Testing a 2-RDM bound against second-order perturbation theory: 6 electrons in 6 orbitals of the molecule BC1=CN1F

The molecule C₂H₃BFN (SMILES BC1=CN1F, with its heavy atoms numbered from the left). Bond lengths in Å: C2–C3 1.32; C3–N 1.39; N–F 1.50. We keep 6 electrons in 6 localized RHF/6-31G orbitals, and freeze the other 30. Filled in the mean field: 1 = σ(C3–N), 2 = σ(N–F), 3 = π(C2–C3). Empty: 4 = π*(C2–C3), 5 = σ*(N–F), 6 = σ*(C3–N).

H = Σ h_pq E_pq + ½ Σ (pq|rs)(E_pq E_rs − δ_qr E_ps), where E_pq = a_p†a_q + b_p†b_q, and a and b annihilate up and down electrons. Our bounds are for this finite model, defined by these rounded integrals, with h_pq = h_qp, (pq|rs) = (qp|rs) = (rs|pq) and all others zero. Repulsion integrals under 12 were replaced by their mean field. All energies are in millihartree.
h11 = −3231, h22 = −2909, h33 = −2271, h44 = −1923, h55 = −2341, h66 = −2180, h12 = −115, h13 = −47, h14 = 28, h15 = −50, h16 = 142, h23 = −208, h25 = −164, h26 = 44, h34 = 128, h35 = −162, h45 = −28, h56 = 92
(11|11) = 738, (11|22) = 399, (11|33) = 405, (11|44) = 413, (11|55) = 505, (11|66) = 665, (22|22) = 769, (22|33) = 270, (22|44) = 260, (22|55) = 628, (22|66) = 381, (33|33) = 443, (33|44) = 462, (33|55) = 318, (33|66) = 413, (44|44) = 504, (44|55) = 307, (44|66) = 431, (55|55) = 657, (55|66) = 484, (66|66) = 653
(12|12) = 13, (13|13) = 19, (14|14) = 15, (15|15) = 26, (16|16) = 170, (25|25) = 194, (26|26) = 12, (34|34) = 134, (35|35) = 30, (36|36) = 15, (45|45) = 12, (46|46) = 19, (56|56) = 26
(11|16) = −52, (11|23) = 34, (11|25) = 113, (11|26) = −26, (11|34) = −71, (11|35) = 38, (11|45) = 14, (22|12) = 25, (22|13) = 19, (22|14) = −14, (22|15) = 25, (22|16) = −85, (22|23) = 22, (22|25) = −128, (22|26) = 19, (22|35) = 71, (22|56) = −28, (33|16) = 39, (33|25) = 49, (33|26) = −13, (33|35) = −30, (44|16) = 62, (44|25) = 45, (44|26) = −15, (44|35) = −41, (55|12) = 17, (55|16) = −129, (55|23) = 39, (55|25) = 23, (55|35) = 81, (66|16) = −17, (66|23) = 27, (66|25) = 106, (66|26) = −24, (66|34) = −83, (66|35) = 25, (66|45) = 22
(12|15) = 16, (12|16) = −15, (12|56) = −15, (13|14) = −15, (13|46) = −15, (13|56) = −13, (14|36) = −12, (14|46) = 15, (15|26) = −12, (15|56) = −23, (16|23) = −23, (16|25) = −47, (16|34) = −51, (16|35) = −47, (16|45) = 15, (23|25) = 27, (23|35) = 14, (24|34) = −13, (25|26) = −20, (25|35) = 12, (25|56) = 18, (34|45) = −37, (36|46) = −15

To see why a bound on the energy E of the lowest singlet is loose, we weaken the correlation. Let F = Σ ε_p n_p, where ε is the diagonal of the Fock matrix, and replace H by F + λ(H − F). Does the bound get the energy right to second order in λ, and which conditions make it do so? The variational 2-RDM (two-electron reduced density matrix) lower bound, or bootstrap, is a semidefinite program. Its unknowns are the one- and two-body moments (expectation values), and it minimizes ⟨H⟩ under conditions that the true state meets. The moments that it finds, the minimizer, need not be those of any state. They can be taken real, and averaged over spin rotations. We start with the sum rules ⟨N⟩ = 6, ⟨E_pq N⟩ = 6⟨E_pq⟩ and ⟨S²⟩ = 0, and with ⟨O†O⟩ ≥ 0 for every O that removes two electrons (the P condition), adds two (Q) or moves one (G). At each step we try further conditions, shortlist them by their results, and from that list keep the cheapest that gains at least half as much as the best, as λ → 0 when we aim at weak coupling and otherwise at λ = 1.

For orbital 1, say, α1 = a1†a1, β1 = b1†b1, α1′ = 1 − α1, n1 = E11, m1 = 2 − n1, S1 is its spin, and z1, s1 and d1 project on zero, single and double occupation. A configuration lists the number of electrons in each orbital. The upper bound comes from a trial state, here the lowest singlet eigenvector, at −10715.937. Its main configurations, with their weights rounded down, are 222000 93.9%, 220200 2.8%, 202020 1.5%, 022002 0.60%, 121101 0.22%, 121011 0.21%. Numbers are computed in floating point unless they are called proved. Proved bounds are rounded outwards. Unproved energies and gains can be off by 1 in their last digit, as we round them so that they add up. Working uses the printed numbers, an expectation value given without working uses the unrounded moments, and a 0 may be a small number rounded.

The ε_p = h_pp + Σ_i [2(pp|ii) − (pi|pi)], summed over filled i, are −917, −815, −497, 198, 311 and 541. The mean-field determinant has ⟨H⟩ = −10640.
Second-order perturbation theory lowers the energy by λ² times the sum over excitations of a squared matrix element divided by the rise in F. That is 194²/2252 ≈ 16.71 for 22→55, 134²/1390 ≈ 12.92 for 33→44, 170²/2916 ≈ 9.91 for 11→66, 4(12² − (−12)·(−51) + 51²)/2153 ≈ 3.96 for 13→46, 4·47²/2266 ≈ 3.90 for 13→56, 4(12² − (−12)·(−47) + 47²)/2584 ≈ 2.77 for 12→56, 30²/1616 ≈ 0.56 for 33→55, 2·20²/2482 ≈ 0.32 for 22→56 and 0.90 for the rest, which add up to 51.95.

At λ = 1, ½ and ¼, the lowest singlet's energy less the determinant's, divided by λ², is −75.937, −61.022 and −56.017. The gaps that P, Q and G leave, divided by λ², are 6.781, 4.653 and 4.090. Their limit as λ → 0 comes from another semidefinite program, for the first- and second-order changes in the moments, and is 3.751. It isn't zero, so P, Q and G get even the second-order energy wrong.

Step 1. We aim at weak coupling, and look at λ = ¼, with the lowest eigenvector there as the trial state. We show a few of the moments, rounded, in units of 10⁻⁵. We mostly pick ones that differ a lot from the trial state's, or that a test below depends on.
moment | meaning | trial state | minimizer
d5 | σ*(N–F) doubly occupied | 57 | 62
z3 | π(C2–C3) empty | 76 | 82
m2n4 | holes in σ(N–F) times electrons in π*(C2–C3) | 3 | 110
n4n5 | electrons in π*(C2–C3) times electrons in σ*(N–F) | 0 | 113
S1·S5 | spin correlation of σ(C3–N) and σ*(N–F) | 1 | 4
E54m3 | an electron from π*(C2–C3) to σ*(N–F), times holes in π(C2–C3) | 10 | −6
E61E53 | electrons from σ(C3–N) to σ*(C3–N) and from π(C2–C3) to σ*(N–F) | 2161 | 3171
Against the trial state, the minimizer changes the terms of H that move no electrons by +0.261. Among the others, it saves most on moving two electrons from σ(C3–N) and π(C2–C3) to σ*(N–F) and σ*(C3–N) (−0.237), then a pair from σ(N–F) to σ*(N–F) (−0.073).
With K = n4 + n5 + n6 electrons excited, ⟨K(K − 1)⟩/⟨K⟩ would be 1 for double excitations alone. It is 1.00 in the trial state and 2.00 in the minimizer, whose excitations come in larger bunches.

To leading order, a double excitation's probability is the square of its amplitude, the moment that moves two electrons from given filled to given empty spin orbitals. So the sum of those squares, divided by half the number of excited electrons, should be at most 1 to that order. It is 0.998 in the trial state and 1.135 in the minimizer, which gets more amplitude than it pays for in excited electrons.

To find the numbered tests, we scan thousands of simple inequalities at the minimizer, and pick a few that it breaks, favouring short ones with a large estimated gain.

(1) The spin of σ(C3–N) can couple to σ*(N–F) only while that holds one electron, and S1·S5 is −¾ in a singlet and ¼ in a triplet. So S1·S5 ≤ ¼ s5.
⟨¼ s5 − S1·S5⟩ = −3, which is impossible. The trial state gives 3.5.

Erdahl's T2 condition is ⟨O†O + OO†⟩ ≥ 0 for any sum O of products of a creator followed by two annihilators. The three-body terms cancel.
(2) This tests the amplitude for moving an electron from π*(C2–C3) to σ*(N–F) with the T2 operators u = b3†a3a4 and v = b3†a3a5, writing (u,v) for ⟨u†v + vu†⟩.
(u,u) = ⟨α3β3′α4 + α3′β3α4′⟩ = ⟨½ m3 − z3 + ⅔ S3·S4⟩ = ½(174) − 82 + ⅔(−7) ≈ 0.3
(v,v) = ⟨α3β3′α5 + α3′β3α5′⟩ = ⟨½ m3 − z3 + ⅔ S3·S5⟩ = ½(174) − 82 + ⅔(−4) ≈ 2.3
(u,v) = ⟨−a5†a4α3′ + a5†a4β3′⟩ = ⟨⅙ E54m3 − ⅓ E53E34⟩ = ⅙(−6) − ⅓(21) = −8
For O = u + v, (O,O) = 0.3 + 2.3 + 2(−8) = −13.4, which is impossible. The trial state gives 2.8. Mixing in 13.4/16.2 ≈ 83% of the trial state would repair it, so alone it can close at most that much of the gap.

T1 is like T2, but for products of three annihilators. T2′ extends T2 by letting each of its two squares add its own single annihilators, on any of the same orbitals, to O. Three sets in braces give the orbitals for each of O's three factors. Doublet or quartet limits O to that spin. We can ask that a few orbitals have a positive reduced density matrix, with only the electron numbers and spins that the other orbitals can complete. Its higher moments are new unknowns, shared with any other condition on those orbitals.
A condition's cost is its number of Lagrange multipliers: one for an equation or inequality, and r(r + 1)/2 for each spin block with r rows, which makes 2034 for P, Q and G.
Several candidates are chosen in advance, with each factor on all the filled or all the empty orbitals. They include two blocks of T2′ that we already expect, together, to get the second order right. To search for good orbitals for another condition, we estimate the gains of many choices at the λ that we look at, solve with up to three of the most promising, and list the best at that λ. Other candidates may just take the orbitals of a numbered test. In all we solve with 18 conditions, and list 13.
condition | cost | gap/λ² at 1 | at ½ | at ¼ | as λ → 0
(2) alone | 1 | 6.778 | 4.541 | 3.936 | 3.584
density matrix of {1,5} | 15 | 6.715 | 4.601 | 4.054 | 3.729
quartet T1 | 210 | 5.673 | 3.743 | 3.347 | 3.181
density matrices of {2,3,4}, {2,3,5}, {2,4,5} and {3,4,5} | 420 | 5.052 | 2.848 | 2.290 | 1.940
T2 on {1,2,3}†{4,5,6}{4,5,6} | 423 | 6.781 | 4.653 | 4.090 | 3.751
T1 on {2,5}{1,2,3,6}{1,3,5,6} | 573 | 3.810 | 2.578 | 2.344 | 2.232
T2′ on {1,2,3}†{4,5,6}{4,5,6} | 825 | 4.661 | 1.755 | 0.915 | 0.357
T2′ on {4,5,6}†{1,2,3}{1,2,3} | 825 | 4.912 | 1.696 | 0.793 | 0.310
density matrix of {1,3,5,6} | 860 | 5.049 | 2.873 | 2.301 | 2.015
T2′ on {3,5}†{1,2,5}{3,5,6} | 1126 | 5.616 | 3.228 | 2.707 | 2.513
T2′ on {1,2,3}†{4,5,6}{4,5,6} plus T2′ on {4,5,6}†{1,2,3}{1,2,3} | 1650 | 4.404 | 1.448 | 0.592 | 0.000
T2 on {4,5,6}†{1,2,3}{4,5,6} | 1863 | 4.874 | 2.456 | 1.936 | 1.689
T2 on {1,2,3}†{1,2,3}{4,5,6} | 1863 | 4.670 | 2.346 | 1.813 | 1.577
The cheapest that gets the second order right, to these digits, is T2′ on {1,2,3}†{4,5,6}{4,5,6} plus T2′ on {4,5,6}†{1,2,3}{1,2,3}. We keep T2′ on {4,5,6}†{1,2,3}{1,2,3}.

Step 2. We aim at weak coupling, and look at λ = ¼, with the lowest eigenvector there as the trial state.
moment | meaning | trial state | minimizer
z1 | σ(C3–N) empty | 25 | 27
m3n5 | holes in π(C2–C3) times electrons in σ*(N–F) | 21 | 137
n4n5 | electrons in π*(C2–C3) times electrons in σ*(N–F) | 0 | 132
S1·S5 | spin correlation of σ(C3–N) and σ*(N–F) | 1 | 9
E52² | a pair from σ(N–F) to σ*(N–F) | −4657 | −4706
⟨K(K − 1)⟩/⟨K⟩ is 2.13, against 1.00 in the trial state.

The ratio of squared amplitudes to excited pairs is now 0.999.

(3) W = 3 S1·S6 − S1·S5 vanishes unless σ(C3–N) has an unpaired electron. If only orbital 6 has one too, W ≥ −9/4, and if only 5 has, W ≥ −¼. If both have, W is ½ in the quartet and −½ ± ½√13 in the doublets. So, rounding down, W ≥ −(19/8) s1.
⟨(19/8) s1 + 3 S1·S6 − S1·S5⟩ = (19/8)(27) + 3(−22) − 9 ≈ −10.9, which is impossible. The trial state gives 6.7.

(4) An odd number of electrons in σ*(C3–N) leaves a net spin. With Y = n6 − 1 and T = 2 S1 + S6, Y + 2Tz is odd, so its square is at least 1, and averaging over rotations gives 3Y² + 4T² ≥ 3.
⟨Y²⟩ = ⟨1 − n6 + 2 d6⟩ = 100000 − 84 + 2(25) = 99966
⟨T²⟩ = ⟨3 s1 + ¾ s6 + 4 S1·S6⟩ = 3(27) + ¾(33) + 4(−22) = 17.75
⟨3Y² + 4T² − 3⟩ = 3(99966) + 4(17.75) − 300000 = −31, which is impossible. The trial state gives 22.3.

We solve with 13 conditions, and list 10.
condition | cost | gap/λ² at 1 | at ½ | at ¼ | as λ → 0
density matrix of {1,6} | 15 | 4.912 | 1.669 | 0.747 | 0.242
(3) for every choice of orbitals | 120 | 4.904 | 1.663 | 0.768 | 0.286
T1 on {1,2,3}{4,5,6}{4,5,6} | 423 | 3.941 | 1.277 | 0.563 | 0.235
T1 on {1,2,3}{1,2,3}{4,5,6} | 423 | 4.045 | 1.351 | 0.636 | 0.296
quartet T2 on {3,5}†{1,3,4,5,6}{2,3,4,5,6} | 465 | 3.772 | 1.130 | 0.578 | 0.310
doublet T1 on {2,3,5,6}{2,3,5,6}{3,4,5,6} | 666 | 3.788 | 1.202 | 0.603 | 0.309
T2′ on {1,2,3,5}†{1}{4,5,6} | 744 | 4.301 | 1.361 | 0.570 | 0.191
T2′ on {1,2,3}†{4,5,6}{4,5,6} | 825 | 4.404 | 1.448 | 0.592 | 0.000
density matrices of {1,3,4,5} and {2,3,4,5} | 1720 | 2.670 | 0.885 | 0.473 | 0.267
T2 on {1,2,3}†{1,2,3}{4,5,6} | 1863 | 3.947 | 1.231 | 0.518 | 0.163
The cheapest that gets the second order right, to these digits, is T2′ on {1,2,3}†{4,5,6}{4,5,6}. We keep T2′ on {1,2,3}†{4,5,6}{4,5,6}.

Step 3. We aim at full strength, and look at λ = 1. The unit is now 10⁻⁴.
moment | meaning | trial state | minimizer
m1m3 | holes in σ(C3–N) times holes in π(C2–C3) | 58 | 243
m1n5 | holes in σ(C3–N) times electrons in σ*(N–F) | 51 | 229
m3n5 | holes in π(C2–C3) times electrons in σ*(N–F) | 58 | 373
n4n5 | electrons in π*(C2–C3) times electrons in σ*(N–F) | 24 | 396
E52² | a pair from σ(N–F) to σ*(N–F) | −2513 | −2635
Against the trial state, the minimizer changes the terms of H that move no electrons by +8.28. Among the others, it saves most on moving a pair from σ(N–F) to σ*(N–F) (−2.37), then an electron from π(C2–C3) to σ*(N–F) (−1.77), then two electrons from σ(C3–N) and σ(N–F) to σ*(N–F) and σ*(C3–N) (−1.43).
⟨K(K − 1)⟩/⟨K⟩ is 1.94, against 1.06 in the trial state.

(5) This tests the amplitude for moving two electrons from σ(C3–N) and π*(C2–C3) to π(C2–C3) and σ*(C3–N) with the T2 operators u = E36a1, v = E31a6 and w = E46a6.
(u,u) = ⟨m1 − ½ m1m3 − ½ m1n6 + ½ m3n6 − 2 S3·S6⟩ = −34, which is already impossible
(v,v) = ⟨m1 − ½ m1m3 − ½ m1n6 + ½ m3n6 − 2 S1·S3⟩ = 35
(w,w) = ⟨½ n4 + d6 − ½ n4n6⟩ = 343
(u,v) = ⟨−½ m1 + ¼ m1m3 + ¼ m1n6 − ¼ m3n6 + S1·S3 − S1·S6 + S3·S6⟩ = 44
(u,w) = ⟨−½ E31E64 − ½ E61E34⟩ = −10
(v,w) = ⟨½ E31E64⟩ = 121
For O = 3u − 2v + w, (O,O) = 9(−34) + 4(35) + 343 − 12(44) + 6(−10) − 4(121) = −895, which is impossible. The trial state gives 250.

(6) An odd number of electrons in σ(C3–N), σ*(N–F) and σ*(C3–N) leaves a net spin. With Y = m1 − n5 − n6 + 1 and T = S1 + S5 + S6, Y + 2Tz is odd, so 3Y² + 4T² ≥ 3.
⟨Y²⟩ = ⟨1 + 3 m1 − n5 − n6 + 2 z1 + 2 d5 + 2 d6 − 2 m1n5 − 2 m1n6 + 2 n5n6⟩ = 10000 + 3(228) − 440 − 227 + 2(81) + 2(198) + 2(81) − 2(229) − 2(377) + 2(152) = 9829
⟨T²⟩ = ⟨¾ s1 + ¾ s5 + ¾ s6 + 2 S1·S5 + 2 S1·S6 + 2 S5·S6⟩ = ¾(67) + ¾(45) + ¾(65) + 2(22) + 2(−46) + 2(−27) ≈ 31
⟨3Y² + 4T² − 3⟩ = 3(9829) + 4(31) − 30000 = −389, which is impossible. The trial state gives 56.

We solve with 10 conditions, and list 8.
condition | cost | gap/λ² at 1 | at ½ | at ¼ | as λ → 0
density matrix of {1,5,6} | 105 | 4.115 | 1.346 | 0.550 | 0.000
T1 on {1,2,3}{4,5,6}{4,5,6} | 423 | 3.643 | 1.132 | 0.454 | 0.000
density matrix of {1,3,4,6} | 860 | 3.663 | 1.130 | 0.439 | 0.000
density matrix of {2,3,4,5} | 860 | 2.952 | 0.871 | 0.351 | 0.000
T2 on {1,2,3}†{1,2,3}{4,5,6} | 1863 | 3.730 | 1.148 | 0.459 | 0.000
T2 on {4,5,6}†{1,2,3}{4,5,6} | 1863 | 3.878 | 1.215 | 0.492 | 0.000
all of T1 | 2695 | 1.099 | 0.305 | 0.130 | 0.000
T2 on {1,3,4,5,6}†{2,3,4}{2,3,5} | 2950 | 2.724 | 0.825 | 0.337 | 0.000
We keep all of T1.

Step 4. We aim at full strength, and look at λ = 1.
moment | meaning | trial state | minimizer
m2m3 | holes in σ(N–F) times holes in π(C2–C3) | 39 | 123
m3n5 | holes in π(C2–C3) times electrons in σ*(N–F) | 58 | 148
n4n5 | electrons in π*(C2–C3) times electrons in σ*(N–F) | 24 | 118
E52² | a pair from σ(N–F) to σ*(N–F) | −2513 | −2545
E41E63 | electrons from σ(C3–N) to π*(C2–C3) and from π(C2–C3) to σ*(C3–N) | 1 | 53
Against the trial state, the minimizer changes the terms of H that move no electrons by +2.50. Among the others, it saves most on moving a pair from σ(N–F) to σ*(N–F) (−0.62), then two electrons from σ(C3–N) and π(C2–C3) to π*(C2–C3) and σ*(C3–N) (−0.59), then two electrons from σ(C3–N) and π(C2–C3) to σ*(N–F) and σ*(C3–N) (−0.42).
⟨K(K − 1)⟩/⟨K⟩ is 1.27, against 1.06 in the trial state.

We solve with 5 conditions, and list 4.
condition | cost | gap/λ² at 1 | at ½ | at ¼ | as λ → 0
quartet T1 | 210 | 1.099 | 0.305 | 0.130 | 0.000
T1 on {1,2,3}{4,5,6}{4,5,6} | 423 | 1.099 | 0.305 | 0.130 | 0.000
density matrix of {2,3,5,6} | 860 | 0.943 | 0.204 | 0.074 | 0.000
T2 on {1,2,3}†{1,2,3}{4,5,6} | 1863 | 1.098 | 0.293 | 0.118 | 0.000
We keep the density matrix of {2,3,5,6}.

At λ = 1 the gap is now 0.943, and the error in the second-order energy has gone from 3.751 to 0.000. Leaving out each addition in turn would lose 0.012, 0.028, 2.157 and 0.156 at λ = 1. For comparison, P, Q and G would leave 1.252 with all of T1 at a cost of 2695, or 0.132 with all of T2′ at a cost of 30201.

For the conditions that we kept, the Lagrange multipliers write H as a constant plus terms with nonnegative expectation values (a sum-of-squares certificate, too long to print). Rounding them and the trial state, checking in exact arithmetic and rounding the result outwards proves −10716.880 ≤ E ≤ −10715.936.
Evaluating the certificate in the trial state shows where the remaining gap is, rounded so as to add up: 0.040 in P, 0.064 in Q, 0.454 in G, 0.022 in T2′ on {4,5,6}†{1,2,3}{1,2,3}, 0.043 in T2′ on {1,2,3}†{4,5,6}{4,5,6}, 0.279 in all of T1 and 0.041 in the density matrix of {2,3,5,6}.